Ground-state bootstrap of coupled anharmonic modes

On the whole of ℝ², with ħ = 1, H = ½(p_x² + p_y²) + V and
  V = −x² + 0.5x⁴ + 0.5y² + 0.1y⁴ + 0.5x³y + 0.25xy.
Bound the ground energy E₀ on both sides.

Bounds, including derived ones, are rounded outwards (lower ones down, upper ones up). Widths, growth factors and percentages come from the printed numbers, and keep two significant digits.

The ground state is invariant under (x, y) → (−x, −y). The partial derivatives of V are
  V_x = 2x³ + 1.5x²y − 2x + 0.25y
  V_y = 0.5x³ + 0.4y³ + 0.25x + y
Stationarity, ⟨[H, O]⟩ = 0, gives
  O = xp_x: ⟨p_x²⟩ = 2⟨x⁴⟩ + 1.5⟨x³y⟩ − 2⟨x²⟩ + 0.25⟨xy⟩
  O = yp_y: ⟨p_y²⟩ = 0.5⟨x³y⟩ + 0.4⟨y⁴⟩ + 0.25⟨xy⟩ + ⟨y²⟩
  O = xp_y − yp_x: 0.5⟨x⁴⟩ − 2⟨x³y⟩ − 1.5⟨x²y²⟩ + 0.4⟨xy³⟩ + 0.25⟨x²⟩ + 3⟨xy⟩ − 0.25⟨y²⟩ = 0
So E₀ = ⟨ε⟩, with ε = 1.5x⁴ + 1.5x³y + 0.3y⁴ − 2x² + 0.5xy + y².

Every state has ⟨O†O⟩ ≥ 0, and the ground state also has ⟨O†[H, O]⟩ ≥ 0, as O cannot lower its energy. For O = ∂_x + W, with a polynomial W, these are ⟨P⟩ ≥ 0 and ⟨N⟩ ≥ 0, where
  P = xV_x + W² − W_x, N = ½V_xx − 2WV_x + 0.5|∇W|², and likewise in the other variables.

From below:
  O = ∂_x + 0.7x + 0.7y: P₁ = 2x⁴ + 1.5x³y − 1.51x² + 1.23xy + 0.49y² − 0.7
  O = ∂_y + 0.7x + 0.9y: P₂ = 0.5x³y + 0.4y⁴ + 0.49x² + 1.51xy + 1.81y² − 0.9
  ε − 0.5P₁ − 0.5P₂ = 0.5x⁴ + 0.5x³y + 0.1y⁴ − 1.49x² − 0.87xy − 0.15y² + 0.8
This equals −0.74 + vᵀGv, where the positive pivots of G's Gaussian elimination show that it is a sum of squares:
  v = (y², xy, x², 1), G = [0.1, 0, −0.07, −0.075; 0, 0.14, 0.25, −0.435; −0.07, 0.25, 0.5, −0.745; −0.075, −0.435, −0.745, 1.54], pivots ≈ 0.10, 0.14, 0.0046, 0.038
Hence E₀ ≥ −0.74.

From above:
  O = ∂_x + 2.09x + 0.116y: N₃ = −8.36x⁴ − 6.734x³y − 0.348x²y² + 11.36x² + 0.919xy − 0.058y² + 1.190778
  O = ∂_y + 0.116x + 1.91y: N₄ = −0.116x⁴ − 1.91x³y − 0.0928xy³ − 1.528y⁴ − 0.058x² − 1.187xy − 3.22y² + 2.330778
  −ε − 0.21N₃ − 0.26N₄ = 0.28576x⁴ + 0.41074x³y + 0.07308x²y² + 0.024128xy³ + 0.09728y⁴ − 0.37052x² − 0.38437xy − 0.15062y² − 0.85606566
This equals −1.13 + vᵀGv:
  v = (y², xy, x², 1), G = [0.09728, 0.012064, −0.051, −0.07531; 0.012064, 0.17508, 0.20537, −0.192185; −0.051, 0.20537, 0.28576, −0.18526; −0.07531, −0.192185, −0.18526, 0.27393434], pivots ≈ 0.097, 0.17, 8.5×10⁻⁴, 0.019
Hence E₀ ≤ 1.13.

Give weight 1 to x and y and weight 2 to each momentum. Both conditions, for all O up to a total weight, and stationarity, for products of two such O, form a semidefinite program in the moments. Its least and greatest ⟨H⟩ bound E₀, and its duals are checked exactly. The width between the bounds is relative to the zero-point energy, E₀ − min V ≈ 1.84.

constraints | free moments | lower | upper | width | seconds
⟨V⟩ with position moments only | 8 | −1.4578 | none | — | 0.02
weight 2, without ⟨O†[H, O]⟩ ≥ 0 | 7 | −0.69 | none | — | 0.02
weight 2 (8 operators) | 7 | −0.69 | 0.77 | 0.79 | 0.04
weight 3 (16 operators) | 15 | 0.331 | 0.58 | 0.14 | 0.06
weight 4 (30 operators) | 24 | 0.3815 | 0.445 | 0.035 | 0.1
weight 5 (50 operators) | 39 | 0.382842 | 0.38332 | 2.6×10⁻⁴ | 0.5
weight 6 (80 operators) | 55 | 0.38286361 | 0.3828651 | 8.1×10⁻⁷ | 2
weight 7 (120 operators) | 79 | 0.38286387 | 0.38286389 | 1.1×10⁻⁸ | 9

Trial states give E₀ ≤ 0.63 (Hartree product) and E₀ ≤ 0.38286390 (44 oscillator states a variable). The bootstrap's upper bound passes the first at weight 3.

With constraints left out at weight 5, each bound's distance from the opposite end of the best interval, [0.38286387, 0.38286389], grows by the factor in brackets:

restriction | lower | upper
⟨O†O⟩ only without momenta | 0.38234 (×24) | 0.394 (×24)
⟨O†[H, O]⟩ ≥ 0 only to weight 4, stationarity kept | 0.3815 (×62) | 0.445 (×140)
⟨O†O⟩ only to weight 4 | 0.38269 (×7.9) | 0.3927 (×22)
no O of weight 5 acts on x | 0.3816 (×58) | 0.436 (×120)
no O of weight 5 acts on y | 0.38249 (×17) | 0.412 (×64)

The same constraints bound other means. The further columns are uncertified.

mean of | certified at weight 5 | a loose optimum at weight 2, without ⟨O†[H, O]⟩ ≥ 0 | Hartree product state
x² | [1.3619, 1.3644] | 3.32 | 0.60
y² | [1.0205, 1.0224] | 2.90 | 0.41
xy | [−0.8915, −0.8892] | −2.77 | 0 within 10⁻⁴
x⁴ | [3.6709, 3.6799] | 11.77 | 0.85
p_x² | [0.6356, 0.6373] | 0.37 | 0.49

The variance of x is at least 1.361, so the dipole sum rule makes its polarizability at least 4 × 1.361² ≥ 7.409. A Gaussian with variances 0.5 and 0.41 gives E₀ ≤ 0.686, above the best upper bound by 16% of the zero-point energy. The harmonic approximation min V + ½Σω, with min V ≈ −1.458 and ω ≈ 1.00, 3.66, gives 0.872, which is provably too high.